A lower bound from overlapping impurity models for a C₁₄H₁₄ dication with one hexagon in the Hubbard model

The neutral parent is C₁₄H₁₄, with the SMILES [CH2]C(=C)C=CC=C1C([CH2])=CC=CC1=C. Its 14 carbons, numbered in that order, have one π orbital each, and the 14 bonds are 1–2–3, 4–5–6–7–8–9, 10–11–12–13–14, 2–4, 7–13 and 8–10. The Hamiltonian is H = −t Σ hᵢⱼ + U Σ nᵢ↑nᵢ↓, where hᵢⱼ = Σσ (c†ᵢσ cⱼσ + h.c.) hops along a bond. Here t = 1 and U = 1, so energies are in units of t.

We bound E₀, the lowest energy of this finite lattice model with 12 π electrons, by writing H as small impurity models plus free electrons.

Bounds are rounded outwards (lower ones down, upper ones up). Gaps and their percentages come from the printed numbers.

The Hückel levels are ±2.301, ±1.898, ±1.414 (twice), ±1, ±0.324 and 0 (twice), so 12 free electrons close a shell below a gap of 0.324. The best determinant found gives −14.032 and a matrix-product state of bond dimension 320 gives E₀ ≤ −14.286. The difference, 0.254, serves as the correlation energy.

Let P be the spin-summed density matrix of free electrons at a temperature τ. For τ = 0.1, the best of seven tried for single atoms, the chemical potential is −0.20 and the occupations, each rounded from its full value, are over 1.99 (×5), 1.53, 0.23 (×2), 0.01 and under 0.01 (×5). In P, atom i is tied to just one other orbital, its bath fᵢ ∝ Σ Pᵢⱼcⱼ over j ≠ i. Since n↑n↓ = 0.5(n − 1)² + 0.5(n − 1), we take from H, for each atom, the two-orbital piece 0.5(nᵢ − 1)² − vΣσ(c†ᵢσfᵢσ + h.c.) + a(nᵢ − 1) + b(Σσ f†ᵢσfᵢσ − 1), with fᵢ normalized. What remains has no interaction, and the lowest energies of all the parts add up to a lower bound, although the fᵢ overlap. A piece's lowest energy is taken over all electron numbers. Below, fᵢ is row i of 100P, rounded and without its smallest entries, for the first of the equivalent atoms; v, a and b are tuned; and the slack is the piece's mean in the symmetry-averaged trial state less its bound.

atoms | fᵢ ∝ | v | a | b | energy ≥ | slack
1, 3 | 63c₂ + 36c₃ − 19c₅ + 10c₇ − 7c₉ − 7c₁₄ + 5c₄ − 4c₆ | 0.06 | 0.38 | −0.07 | −0.0738 | 0.040
2 | 63c₁ + 63c₃ + 44c₄ − 9c₆ | 0.66 | 0.78 | 0.58 | −1.1069 | 0.014
4 | 73c₅ + 44c₂ − 25c₇ + 16c₉ + 16c₁₄ + 8c₆ + 5c₁ + 5c₃ − 3c₈ + 3c₁₁ − 3c₁₃ | 0.15 | 0.23 | 0.1 | −0.1532 | 0.074
5 | 73c₄ + 58c₆ − 19c₁ − 19c₃ − 9c₈ − 9c₁₃ + 6c₁₁ − 4c₉ − 4c₁₄ + 3c₇ | 0.34 | 0.38 | 0.29 | −0.4821 | 0.030
6 | 64c₇ + 58c₅ − 25c₉ − 25c₁₄ − 9c₂ + 8c₄ − 5c₁₀ − 5c₁₂ − 4c₁ − 4c₃ | 0.21 | 0.26 | 0.15 | −0.2429 | 0.048
7 | 64c₆ + 44c₈ + 44c₁₃ − 25c₄ − 16c₁₁ + 10c₁ + 10c₃ + 6c₉ + 6c₁₄ + 3c₅ | 0.25 | 0.29 | 0.19 | −0.3125 | 0.047
8, 13 | 70c₉ + 52c₁₀ + 44c₇ − 19c₁₂ − 9c₅ − 3c₄ | 0.49 | 0.47 | 0.38 | −0.7639 | 0.018
9, 14 | 70c₈ − 25c₆ + 20c₁₀ − 19c₁₂ − 18c₁₁ + 16c₄ + 12c₁₄ − 7c₁ − 7c₃ + 6c₇ − 4c₅ | 0.12 | 0.33 | 0.06 | −0.1158 | 0.046
10, 12 | 67c₁₁ + 52c₈ + 20c₉ + 19c₁₂ − 19c₁₃ − 19c₁₄ − 5c₆ | 0.34 | 0.04 | −0.28 | −0.5094 | 0.028
11 | 67c₁₀ + 67c₁₂ − 18c₉ − 18c₁₄ − 16c₇ + 6c₅ + 3c₄ | 0.4 | 0.47 | 0.33 | −0.5945 | 0.018

The 14 pieces add up to at least −5.8179. H's one-body matrix less theirs has eigenvalues e = −2.1248, −1.8526, −1.1996, −1.0556, −0.7355, −0.4245, −0.4213, −0.4209, −0.4180, −0.1803, 0.1762, 0.2572, 0.6192 and 1.1106, and the remainder is Σ e(n − 1) over those orbitals, plus (U/2)(12 − 14) = −1. With 12 electrons Σ e(n − 1) is at least −8.116, so E₀ ≥ −1 − 8.116 − 5.8179 = −14.9339. The 14 pieces' slacks add up to 0.495, which is 76% of the 0.6479 between this and the upper bound. The pieces take so much hopping that the gap at the Fermi level shrinks from 0.324 to almost nothing in the remainder.

With P unrounded, τ sets how far the baths reach. A piece can also be a bond with its baths (orthogonalized to it and each other), any one-body terms and tuned shares of U. Each bound is found and verified in about 0.2 s for atoms and 0.8 s for bonds, and gaps are shares of the correlation energy.

τ | neighbours' share of Σ Pᵢⱼ², i ≠ j | E₀ ≥ from 14 atoms | gap | E₀ ≥ from 14 bonds | gap
0.1 | 85% | −14.896 | 240% | −14.501 | 85%
0.2 | 89% | −14.986 | 276% | −14.527 | 95%
0.3 | 91% | −15.037 | 296% | −14.515 | 90%
0.5 | 95% | −15.097 | 319% | −14.506 | 87%
0.7 | 97% | −15.156 | 343% | −14.524 | 94%
1 | 99% | −15.222 | 369% | −14.560 | 108%
2 | 99.8% | −15.298 | 398% | −14.609 | 127%

At τ = 0.1, the 18 connected triples with their baths (up to six orbitals, 36 s) give E₀ ≥ −14.347, a gap of 24%. Without baths, the bounds and gaps are −16.702 (951%) for atoms, −15.869 (623%) for bonds, −15.243 (377%) for triples and −14.728 (174%) for connected sets of four. At best, −14.347 ≤ E₀ ≤ −14.286. At other U, the best of those temperatures give:

U | best determinant | E₀ ≤ | τ | E₀ ≥ from atoms | gap | τ | E₀ ≥ from bonds | gap
0.5 | −15.363 | −15.426 | 0.1 | −15.647 | 351% | 0.1 | −15.498 | 114%
2 | −11.654 | −12.380 | 0.5 | −13.897 | 209% | 0.7 | −12.918 | 74%
4 | −8.090 | −9.910 | 1 | −12.330 | 133% | 1 | −10.917 | 55%
8 | −5.498 | −7.507 | 2 | −11.007 | 174% | 1 | −9.022 | 75%